Squares of differential operators for a quartic dispersion

(a) On the line, with p = −i d/dx, let H = p⁴ + (1/2)px²p − 6p² + 6x⁴. Enclose E₀, the infimum of ⟨H⟩.
(b) As in (a), with H = p⁴ + 3px²p − 6p² + 6x⁴.
(c) As in (a), with H = p⁴ + 4px²p − 6p² + 6x⁴.

Bounds are rounded outwards (lower ones down, upper ones up). Gaps and percentages come from the rounded numbers as printed.

(a) H is real, so take ψ real. Products are reduced by parts: ∫fψψ′ = −½∫f′ψ², ∫fψ′ψ″ = −½∫f′ψ′² and ∫fψψ″ = ∫(½f″ψ² − fψ′²).

The squares
  ‖ψ″ − (1/4)x²ψ + 3ψ‖² = ⟨p⁴ + (1/2)px²p − 6p² + (1/16)x⁴ − (3/2)x² + 17/2⟩
  (95/16)‖x²ψ − (4/95)ψ‖² = ⟨(95/16)x⁴ − (1/2)x² + 1/95⟩
  2‖xψ‖² = ⟨2x²⟩
add up to ⟨H + 1617/190⟩, so E₀ ≥ −1617/190 > −8.52.

Mixing xψ′ into the squares does better:
  ‖ψ″ + (73/30)x²ψ + (23/10)xψ′ + (67/30)ψ‖² = ⟨p⁴ + (127/300)px²p − (203/30)p² + (5329/900)x⁴ − (5329/900)x² + 2123/450⟩
  (71/900)‖x²ψ + (63/71)xψ′ − (1/71)ψ‖² = ⟨(441/7100)px²p + (71/900)x⁴ − (191/900)x² + 16/15975⟩
  (31/2130)‖xψ′ − (5/31)ψ‖² = ⟨(31/2130)px²p + 6/2201⟩
  (23/30)‖ψ′ + (65/23)xψ‖² = ⟨(23/30)p² + (845/138)x² − 13/6⟩
  (7/690)‖xψ‖² = ⟨(7/690)x²⟩
These add up to ⟨H + 396/155⟩, so E₀ ≥ −396/155 > −2.56.

The state e^(−x²) has ⟨p⁴⟩ = 3, ⟨px²p⟩ = 3/4, ⟨p²⟩ = 1 and ⟨x⁴⟩ = 3/16, so E₀ ≤ 3 + 3/8 − 6 + 9/8 = −3/2 = −1.5.

The state (1 − x²/2)e^(−3x²/4) has ⟨p⁴⟩ = 91/16, ⟨px²p⟩ = 35/36, ⟨p²⟩ = 55/36 and ⟨x⁴⟩ = 11/81, so E₀ ≤ 91/16 + 35/72 − 55/6 + 22/27 = −941/432 < −2.17.

So −2.56 ≤ E₀ ≤ −2.17, a gap of 6.1% of the height above the least value of H's Weyl symbol (6.43). Numerically (uncertified) E₀ ≈ −2.325. On the same scale the lower bounds −8.52 and −2.56 miss it by 96% and 3.7%, and the upper bounds −1.50 and −2.17 by 13% and 2.4%.

(b) The squares
  ‖ψ″ − (3/2)x²ψ + (19/6)ψ‖² = ⟨p⁴ + 3px²p − (19/3)p² + (9/4)x⁴ − (19/2)x² + 253/36⟩
  (15/4)‖x²ψ − (1/15)ψ‖² = ⟨(15/4)x⁴ − (1/2)x² + 1/60⟩
  (1/3)‖ψ′ + 5xψ‖² = ⟨(1/3)p² + (25/3)x² − 5/3⟩
  (5/3)‖xψ‖² = ⟨(5/3)x²⟩
add up to ⟨H + 242/45⟩, so E₀ ≥ −242/45 > −5.38.

Mixing xψ′ into the squares does better:
  ‖ψ″ + (7/3)x²ψ + (8/3)xψ′ + (7/3)ψ‖² = ⟨p⁴ + (22/9)px²p − (22/3)p² + (49/9)x⁴ − (70/9)x² + 35/9⟩
  (5/9)‖x²ψ + (4/5)xψ′ + (2/5)ψ‖² = ⟨(16/45)px²p + (5/9)x⁴ − (8/9)x² − 4/45⟩
  (1/5)‖xψ′ − (1/3)ψ‖² = ⟨(1/5)px²p + 4/45⟩
  (4/3)‖ψ′ + (5/2)xψ‖² = ⟨(4/3)p² + (25/3)x² − 10/3⟩
  (1/3)‖xψ‖² = ⟨(1/3)x²⟩
These add up to ⟨H + 5/9⟩, so E₀ ≥ −5/9 > −0.56.

The state e^(−5x²/4) has ⟨p⁴⟩ = 75/16, ⟨px²p⟩ = 3/4, ⟨p²⟩ = 5/4 and ⟨x⁴⟩ = 3/25, so E₀ ≤ 75/16 + 9/4 − 15/2 + 18/25 = 63/400 < 0.16.

The state (1 − x²/3)e^(−5x²/6) has ⟨p⁴⟩ = 4475/996, ⟨px²p⟩ = 273/332, ⟨p²⟩ = 635/498 and ⟨x⁴⟩ = 189/1660, so E₀ ≤ 4475/996 + 819/332 − 635/83 + 567/830 = −19/2490 < −0.007.

So −0.56 ≤ E₀ ≤ −0.007, a gap of 7.4% of the height above the least value of H's Weyl symbol (7.48). Numerically (uncertified) E₀ ≈ −0.023. On the same scale the lower bounds −5.38 and −0.56 miss it by 72% and 7.2%, and the upper bounds 0.16 and −0.007 by 2.4% and 0.21%.

(c) The squares
  ‖ψ″ − 2x²ψ + (16/5)ψ‖² = ⟨p⁴ + 4px²p − (32/5)p² + 4x⁴ − (64/5)x² + 156/25⟩
  2‖x²ψ‖² = ⟨2x⁴⟩
  (2/5)‖ψ′ + (11/2)xψ‖² = ⟨(2/5)p² + (121/10)x² − 11/5⟩
  (7/10)‖xψ‖² = ⟨(7/10)x²⟩
add up to ⟨H + 101/25⟩, so E₀ ≥ −101/25 = −4.04.

Mixing xψ′ into the squares does better:
  ‖ψ″ + (61/25)x²ψ + (74/25)xψ′ + (58/25)ψ‖² = ⟨p⁴ + (2426/625)px²p − (38/5)p² + (3721/625)x⁴ − (6466/625)x² + 2122/625⟩
  (29/625)‖x²ψ + (36/29)xψ′ + (12/29)ψ‖² = ⟨(1296/18125)px²p + (29/625)x⁴ − (84/625)x² − 288/18125⟩
  (34/725)‖xψ′ + (21/34)ψ‖² = ⟨(34/725)px²p − 273/24650⟩
  (8/5)‖ψ′ + (51/20)xψ‖² = ⟨(8/5)p² + (2601/250)x² − 102/25⟩
  (19/250)‖xψ‖² = ⟨(19/250)x²⟩
These add up to ⟨H − 121/170⟩, so E₀ ≥ 121/170 > 0.711.

The state e^(−5x²/4) has ⟨p⁴⟩ = 75/16, ⟨px²p⟩ = 3/4, ⟨p²⟩ = 5/4 and ⟨x⁴⟩ = 3/25, so E₀ ≤ 75/16 + 3 − 15/2 + 18/25 = 363/400 < 0.908.

So 0.711 ≤ E₀ ≤ 0.908, a gap of 2.5% of the height above the least value of H's Weyl symbol (7.81). Numerically (uncertified) E₀ ≈ 0.8122. On the same scale the lower bounds −4.040 and 0.711 miss it by 62% and 1.3%, and the upper by 1.2%.